A massless particle in a sum of two powers: local-energy bounds for a nonlocal operator

In the continuum in three dimensions (ħ = c = 1), H = |p| + V(r), where |p| = √(−∇²) and V = r^(3/2) + √r. Bound the lowest level E for ℓ = 0, ℓ = 1 and ℓ = 3. Gaps are relative to the kinetic energy.

Bounds are rounded outwards (lower ones down, upper ones up); bounds on L may have an extra margin. Gaps come from the printed numbers.

Dividing out r^ℓ turns each sector into the radial problem in D = 3 + 2ℓ dimensions. The kernel of |p| is negative off the diagonal, so Barta's inequality survives: E ≥ inf L, with L = V + (|p|ψ)/ψ, for any positive ψ. Take ψ = z^h Q(z), with z = a²/(a² + r²), h = (D + 1)/2 and a polynomial Q. Since z^h is the Poisson kernel, |p| acts on it by a derivative in a, and further derivatives give |p|z^(h+j) = z^h Tⱼ(z)/a, with T₀ = 2hz − 1 and Tⱼ₊₁ = Tⱼ + [Tⱼ/2 − (1 − z)(hTⱼ + zTⱼ′)]/(h + j). For each number of terms, a is chosen anew and linear programs choose Q, which is rounded to integers, and interval arithmetic proves each infimum. The tables show L at a few radii, the Ritz upper bound from the same functions, and the gap between the two bounds.

For ℓ = 0, D = 3, and the recursion starts with T₀ = −1 + 4z, T₁ = −1/4 − 2z + 6z², T₂ = −1/8 − z/2 − 3z² + 8z³ and T₃ = −5/64 − z/4 − 3z²/4 − 4z³ + 10z⁴.
- a = 1 and Q = 1 give L = V + (−1 + 4z) ≥ 2.99, tightest at r ≈ 0 and 1.0. This ψ has ⟨|p|⟩ = 3/2 and ⟨V⟩ ≈ 1.7678.
- a = 0.8 and Q = 25 − 31z + 14z² give L = V + (−95 + 775z − 1140z² + 560z³)/(4Q) ≥ 3.09, tightest at r ≈ 0.56.
- a = 1 and Q = 1 + 36z − 55z² + 26z³ give L = V + (−165 − 1504z + 11568z² − 17408z³ + 8320z⁴)/(32Q) ≥ 3.152, tightest at r ≈ 0.54 and 1.2.
- a = 0.8 and Q = 2 + 302z − 1037z² + 1557z³ − 1134z⁴ + 327z⁵ give L ≥ 3.177, tightest at r ≈ 0.30, 0.64 and 1.3.
- With two terms the search removed under 15% of the error, so no bound is listed.
terms | L(0.15) | L(0.4) | L(0.8) | L(2) | L(4) | lower | upper | gap | lower bound's time
1 | 3.36 | 3.33 | 3.05 | 4.04 | 9.24 | 2.99 | 3.268 | 18% | 20 ms
3 | 3.36 | 3.13 | 3.10 | 4.14 | 9.30 | 3.09 | 3.238 | 9.4% | 0.3 s
4 | 3.428 | 3.195 | 3.183 | 3.593 | 7.689 | 3.152 | 3.2033 | 3.2% | 0.3 s
6 | 3.297 | 3.193 | 3.194 | 3.497 | 7.115 | 3.177 | 3.2030 | 1.6% | 0.4 s
With up to eight terms Ritz reaches 3.2029, which leaves a gap of 1.6% of the kinetic energy, itself about 1.58.

For ℓ = 1, D = 5, and the recursion starts with T₀ = −1 + 6z, T₁ = −1/6 − 2z + 8z², T₂ = −1/16 − 3z/8 − 3z² + 10z³ and T₃ = −1/32 − 3z/20 − 3z²/5 − 4z³ + 12z⁴.
- a = 1.2 and Q = 1 give L = V + (−5 + 30z)/6 ≥ 4.07, tightest at r ≈ 1.2. This ψ has ⟨|p|⟩ = 25/12 and ⟨V⟩ ≈ 2.2366.
- a = 1 and Q = 13 − 18z + 8z² give L = V + (−21 + 222z − 336z² + 160z³)/(2Q) ≥ 4.164, tightest at r ≈ 0 and 1.1.
- a = 1.2 and Q = 1 + 12696z − 19732z² + 9196z³ give L = V + (−46845 − 774636z + 6209856z² − 9364160z³ + 4414080z⁴)/(48Q) ≥ 4.224, tightest at r ≈ 0, 0.68 and 1.3.
- a = 1 and Q = 1 + 29304z − 98010z² + 140646z³ − 97818z⁴ + 27109z⁵ give L ≥ 4.236, tightest at r ≈ 0, 0.45, 0.74 and 1.3.
- With two terms the search removed under 15% of the error, so no bound is listed.
terms | L(0.2) | L(0.6) | L(1.2) | L(2.5) | L(6) | lower | upper | gap | lower bound's time
1 | 4.57 | 4.41 | 4.08 | 5.64 | 16.51 | 4.07 | 4.320 | 12% | 10 ms
3 | 4.430 | 4.196 | 4.173 | 5.705 | 16.54 | 4.164 | 4.2908 | 5.9% | 0.3 s
4 | 4.508 | 4.231 | 4.226 | 5.174 | 14.072 | 4.224 | 4.2636 | 1.8% | 0.3 s
6 | 4.377 | 4.240 | 4.239 | 5.118 | 13.879 | 4.236 | 4.2633 | 1.3% | 0.5 s
With up to eight terms Ritz reaches 4.2629, which leaves a gap of 1.2% of the kinetic energy, itself about 2.16.

For ℓ = 3, D = 9, and the recursion starts with T₀ = −1 + 10z, T₁ = −1/10 − 2z + 12z², T₂ = −1/40 − z/4 − 3z² + 14z³ and T₃ = −1/112 − z/14 − 3z²/7 − 4z³ + 16z⁴.
- a = 1.5 and Q = 1 give L = V + (−2 + 20z)/3 ≥ 5.72, tightest at r ≈ 1.5. This ψ has ⟨|p|⟩ = 3 and ⟨V⟩ ≈ 2.9371.
- a = 1.2 and Q = 15 − 30z + 17z² give L = V + (−497 + 8230z − 16440z² + 9520z³)/(48Q) ≥ 5.809, tightest at r ≈ 0.85 and 1.5.
- a = 1.5 and Q = 1 + 14084z − 23350z² + 10920z³ give L = V + (−18463 − 462010z + 4687560z² − 7411600z³ + 3494400z⁴)/(30Q) ≥ 5.838, tightest at r ≈ 0, 0.82 and 1.4.
- a = 2 and Q = 1 + 5620z − 46970z² + 152425z³ − 178525z⁴ + 73553z⁵ give L ≥ 5.871, tightest at r ≈ 0, 1.2 and 2.1.
- With two terms the search removed under 15% of the error, so no bound is listed.
terms | L(0.25) | L(0.8) | L(1.5) | L(3) | L(8) | lower | upper | gap | lower bound's time
1 | 6.44 | 6.13 | 5.73 | 7.59 | 25.02 | 5.72 | 5.938 | 7.1% | 10 ms
3 | 8.124 | 5.814 | 5.813 | 7.581 | 24.99 | 5.809 | 5.9147 | 3.4% | 0.3 s
4 | 6.145 | 5.839 | 5.842 | 7.316 | 23.32 | 5.838 | 5.8907 | 1.7% | 0.3 s
6 | 6.283 | 5.955 | 5.881 | 6.365 | 24.93 | 5.871 | 5.8894 | 0.60% | 0.6 s
With up to eight terms Ritz reaches 5.8894, which leaves a gap of 0.60% of the kinetic energy, itself about 3.07.

The step from ℓ = 0 to ℓ = 1 is between 1.033 and 1.086.